Exact dimer ground states of a spin-½ chain with two dimers and a lone spin per cell

Each cell n ∈ ℤ has spins aₙ, bₙ, cₙ, dₙ and fₙ of length ½ (ħ = 1), in that order. With Tₙ = aₙ + bₙ and Uₙ = cₙ + dₙ,

H = D + λV, D = Σₙ [0.5 Tₙ² + Uₙ²], V = Σₙ [dₙ·Tₙ − bₙ·Uₙ − fₙ·Uₙ + aₙ₊₁·Uₙ].

Singlets on these dimers have energy 0. Bracket the range −λ₋ ≤ λ ≤ λ₊ in which no state is lower.

Bounds are rounded outwards (lower ones down, upper ones up), but values after ≈ are rounded to the nearest. Percentages come from the printed bounds.

If C is a spin, or a sum of spins, outside a dimer of total spin T, and has length at most ℓ, then −r T²/2 ≤ C·T ≤ ℓ T²/2, with r = 1 for ℓ = ½ and ℓ + 1 otherwise, the triplet being the worst case. H ≥ 0 as long as each dimer's term in D pays for its terms in λV.

For λ > 0, the terms of V, grouped by dimer, obey dₙ·Tₙ ≥ −Tₙ²/2 and aₙ₊₁·Uₙ − (bₙ + fₙ)·Uₙ ≥ −(1 + 1) Uₙ²/2, so λ₊ ≥ 1. H is also the sum of the translates of

0.5 T₂² + 0.66 U₁² + 0.34 U₂² + λ[d₂·T₂ − b₂·U₂ − f₁·U₁ + a₂·U₁],

which on c₁…d₂ first turns negative at |λ| = 1.1662 for total spin ½, 1.1659 for 3/2 and 1.2825 for 5/2 (and no sooner for any other), so λ₊ ≥ 1.165.

Any state with ⟨λV⟩ < 0 wins once |λ| > ⟨D⟩/|⟨V⟩|. Trial states that gained little or nothing are left out. As a product state that repeats every two cells, couple b₁ + d₁ (spin 1) with a₁ to total spin ½, pointing up, so that, for example, ⟨a₁·b₁⟩ = −1/2, ⟨bᶻ₁⟩ = 1/3 and ⟨aᶻ₁⟩ = −1/6; likewise c₁ + b₂ with a₂, pointing up; couple c₂ with d₂ to a singlet, so that ⟨c₂·d₂⟩ = −3/4; point f₁, f₂ up. Per cell this has ⟨D⟩ = 10/9 and ⟨V⟩ = −3/4, so λ₊ ≤ 40/27 ≈ 1.4815. The best state of a finite run, with singlets and unpolarized lone spins elsewhere, gives λ₊ ≤ 1.3120 on a₁…b₂ (total spin 3/2), 1.2722 on a₁…d₂ (3/2), 1.2643 on a₁…f₂ (2) and 1.2539 on a₁…b₃ (2). Matrix-product states of bond dimension χ give λ₊ ≤ 1.3945/1.1139 ≤ 1.252 (χ = 8). The shares printed above for c₁…d₂ are rounded, so its optimized bound below is higher. Sharing each term among its copies in a cluster, equally or optimally, gives these lower bounds on λ₊:

best cluster tried of each length | equal shares | optimized | short of 1.252 by | time
a₁…a₂ | 1.091 | 1.091 | 13% | 0.04 s
c₁…d₂ | 0.977 | 1.1659 | 6.9% | 0.05 s
c₁…f₂ | 1.1379 | 1.173 | 6.3% | 0.07 s
c₁…a₃ | 0.913 | 1.188 | 5.1% | 0.1 s
a₁…f₂ | 0.920 | 1.191 | 4.9% | 0.2 s
a₁…a₃ | 1.091 | 1.199 | 4.2% | 0.7 s
c₁…d₃ | 0.965 | 1.2149 | 3.0% | 3 s

So 1.2149 ≤ λ₊ ≤ 1.252. The lower bound comes from the row c₁…d₃, and the upper from the state with χ = 8, by separate certificates that are not printed.

For λ < 0, the terms of −V, grouped by dimer, obey −dₙ·Tₙ ≥ −(1/2) Tₙ²/2 and (bₙ + fₙ)·Uₙ − aₙ₊₁·Uₙ ≥ −(2 + 1/2) Uₙ²/2, so λ₋ ≥ 4/5. H is also the sum of the translates of

0.5 T₁² + U₁² + λ[d₁·T₁ − b₁·U₁ − f₁·U₁ + a₂·U₁],

which on a₁…a₂ first turns negative at |λ| = 1.4552 for total spin 0, 1.0911 for 1 and 1.6789 for 2 (and no sooner for any other), so λ₋ ≥ 1.091.

As a product state that repeats every cell, couple b₁ + f₁ (spin 1) with c₁ to total spin ½, pointing down, so that, for example, ⟨b₁·c₁⟩ = −1/2, ⟨bᶻ₁⟩ = −1/3 and ⟨cᶻ₁⟩ = 1/6; point a₁, d₁ up. Per cell this has ⟨D⟩ = 9/4 and ⟨V⟩ = 7/4, so λ₋ ≤ 9/7 ≈ 1.2857. Finite runs give λ₋ ≤ 1.1735 on a₁…b₂ (total spin ½), 1.1639 on a₁…d₂ (½), 1.1614 on a₁…f₂ (1) and 1.1430 on a₁…b₃ (1). Matrix-product states give λ₋ ≤ 2.2029/1.9516 ≤ 1.1288 (χ = 4) and 2.0925/1.8723 ≤ 1.1177 (χ = 8). Clusters give these lower bounds on λ₋:

best cluster tried of each length | equal shares | optimized | short of 1.1177 by | time
a₁…a₂ | 1.091 | 1.091 | 2.4% | 0.02 s
f₁…a₃ | 1.091 | 1.091 | 2.4% | 0.03 s
d₁…a₃ | 1.091 | 1.091 | 2.4% | 0.03 s
a₁…d₂ | 0.709 | 1.097 | 1.9% | 0.08 s
a₁…f₂ | 0.980 | 1.101 | 1.5% | 0.2 s
a₁…a₃ | 1.091 | 1.107 | 0.96% | 0.8 s
f₁…a₄ | 1.091 | 1.107 | 0.96% | 3 s

So 1.107 ≤ λ₋ ≤ 1.1177. The lower bound comes from the row a₁…a₃, and the upper from the state with χ = 8, by separate certificates that are not printed.